Local-energy lower bounds in the triplet M = 0⁺ sector of charges −1, −1, +3 with masses 1, 1, 3 in a plane

Particles 1, 2 and 3 have charges −1, −1, +3 and masses 1, 1, 3, and move in a continuous plane, with 1/r potentials. The first two are identical, with spin ½. With ħ = 1,
H = p₁²/2 + p₂²/2 + p₃²/6 − 3/r₁ − 3/r₂ + 1/r₁₂,
where r₁ and r₂ are measured from particle 3 and p₃ = −p₁ − p₂.
The triplet M = 0⁺ sector has angular momentum 0, even parity under reflection and antisymmetry in the positions of 1 and 2. Its continuum starts at E∞ = −13.5, the 1s energy of the pair (1, 3), whose reduced mass is 0.75. Bound the bottom E₁ of its spectrum from below without knowing any higher level, with gaps relative to the binding energy B = E∞ − E₁.

Bounds and the final range are rounded outwards (lower ends down, upper ends up). Gaps come from the printed numbers.

Barta's inequality. Exchange symmetry forces a node on r₁ = r₂. Take φ = N exp(−S) with N = (r₂² − r₁²), which needn't be normalizable. Writing ψ = φf gives ⟨H⟩ = ∫ |φ|² Σᵢ|∇ᵢf|²/(2mᵢ) + ⟨Hφ/φ⟩, so E₁ is at least the infimum of the local energy Hφ/φ = V + Σᵢ(ΔᵢS − |∇ᵢS|² + 2∇ᵢS·∇ᵢN/N)/(2mᵢ), as the kinetic energy annihilates N. The poles of the potential V cancel if S's slope in each distance is exactly that pair's reduced mass times its attraction, divided by ½ (in a plane) plus the order of N's zero where that pair meets, here 0.75 × 3/0.5 and −0.5 × 1/1.5. That gives S₀ = 4.5r₁ + 4.5r₂ − (1/3)r₁₂ and, with θᵢ the angle at particle i,
Hφ/φ = −244/9 + 1.5 cos θ₁ + 1.5 cos θ₂ − 6.75 cos θ₃ + (12 + 3 cos θ₃)/(r₁ + r₂),
whose last term is positive and vanishes far out. The rest is least on a straight line, since a stationary triangle would need all three cosines' coefficients to share a strict sign. With particle 1, 2 or 3 in the middle it is −1219/36, −1219/36 or −625/36, so E₁ ≥ −1219/36. Dropping the repulsion and p₃² gives −20, which is better. From above, 142 Hylleraas terms give E₁ ≤ −14.3023, which sets the scale B ≈ 0.8023.

Cubic corrections. Take S = S₀ + P/(ℓ² + r₁² + r₂²) with ℓ = 2, where the cubic P leaves those slopes unchanged wherever two particles meet. Hφ/φ is concave in P, so the best P solves a convex problem. Its terms were dropped one at a time, always the one least missed on a sample of triangles. The table admits them in the reverse order, and gives the best bound so far:
term added | E₁ ≥ | gap/B
(r₁³ + r₂³) | −23.62 | 12
(r₁ + r₂)(r₁r₂ − r₁₂²) | −19.6 | 6.6
r₁₂³ | −17.63 | 4.1
r₁₂² | −17.29 | 3.7
(r₁² + r₂²) | −17.27 | 3.7
[r₁r₂(r₁ + r₂ − r₁₂) + r₁₂(r₁² + r₂²)/2] | −17.03 | 3.4
With all the terms, ℓ = 0.1 gives −20.67, ℓ = 0.4 gives −19.09 and ℓ = 0.9 gives −17.84.

Certificates. Clearing denominators turns Hφ/φ − E into a polynomial of degree 12, and its Bernstein coefficients are checked to be nonnegative on boxes of size and shape that cover all triangles, however large. With P's coefficients rounded, which can cost a little,
P = −4(r₁³ + r₂³) proves E₁ ≥ −23.62;
P = −2.9(r₁³ + r₂³) − 0.28(r₁ + r₂)(r₁r₂ − r₁₂²) proves E₁ ≥ −19.67;
P = 0.34r₁₂² − 3.7(r₁³ + r₂³) − 0.85r₁₂³ − 1.3(r₁ + r₂)(r₁r₂ − r₁₂²) proves E₁ ≥ −17.3. On a few triangles, the local energy of S₀ compares as follows with that for the last P, whose three parts use the unrounded slopes:
r₁, r₂, r₁₂ | Hφ/φ for S₀ | S's three slopes | V | terms linear in S | quadratic term | Hφ/φ
0.7, 1.4, 0.7 | −26.7 | 3.40, 1.60, 0.139 | −5.0 | 3.8 | −11.0 | −12.2
0.7, 1.4, 2.1 | −13.1 | 4.04, 2.09, −0.0778 | −6.0 | 0.6 | −10.5 | −15.9
0.7, 3.5, 2.8 | −30.3 | 4.18, 0.226, 0.413 | −4.79 | 4.01 | −10.56 | −11.34
0.7, 3.5, 4.2 | −15.2 | 4.88, 0.674, −0.110 | −4.9 | 3.5 | −14.5 | −15.9
1.4, 7, 7 | −24.7 | 4.68, 0.472, 0.261 | −2.4 | 2.0 | −15.2 | −15.6
2.8, 3.5, 0.7 | −31.5 | 2.25, 1.22, 0.111 | −0.5 | 0.6 | −5.2 | −5.1

What holds the cubic bound down at ℓ = 2. The dual optimum (uncertified) is a distribution over the triangles where Hφ/φ is least, here with r₁ ≤ r₂. Each row merges nearby triangles and shows the heaviest:
weight | r₁, r₂, r₁₂
45% | infinitely large, as ≈ 0 : 1.00 : 1.00 (flat)
40% | 3.1, 10.8, 13.9 (flat)
15% | 0.13, 1.04, 0.91 (flat)
< 1% | all others

Higher degrees. Take S = S₀ + P/(ℓ² + r₁² + r₂²)ⁿ, with P of degree 2n + 1 and ℓ from a coarse scan:
n | coefficients | ℓ | E₁ ≥ | gap/B | seconds
1 | 6 | 2 | −17.03 | 3.4 | 0.5
2 | 23 | 3 | −14.526 | 0.28 | 2
3 | 55 | 2 | −14.3425 | 0.050 | 9
4 | 106 | 2 | −14.3136 | 0.014 | 60
So −14.3136 ≤ E₁ ≤ −14.3023. The binding energy lies between 0.8023 and 0.8136.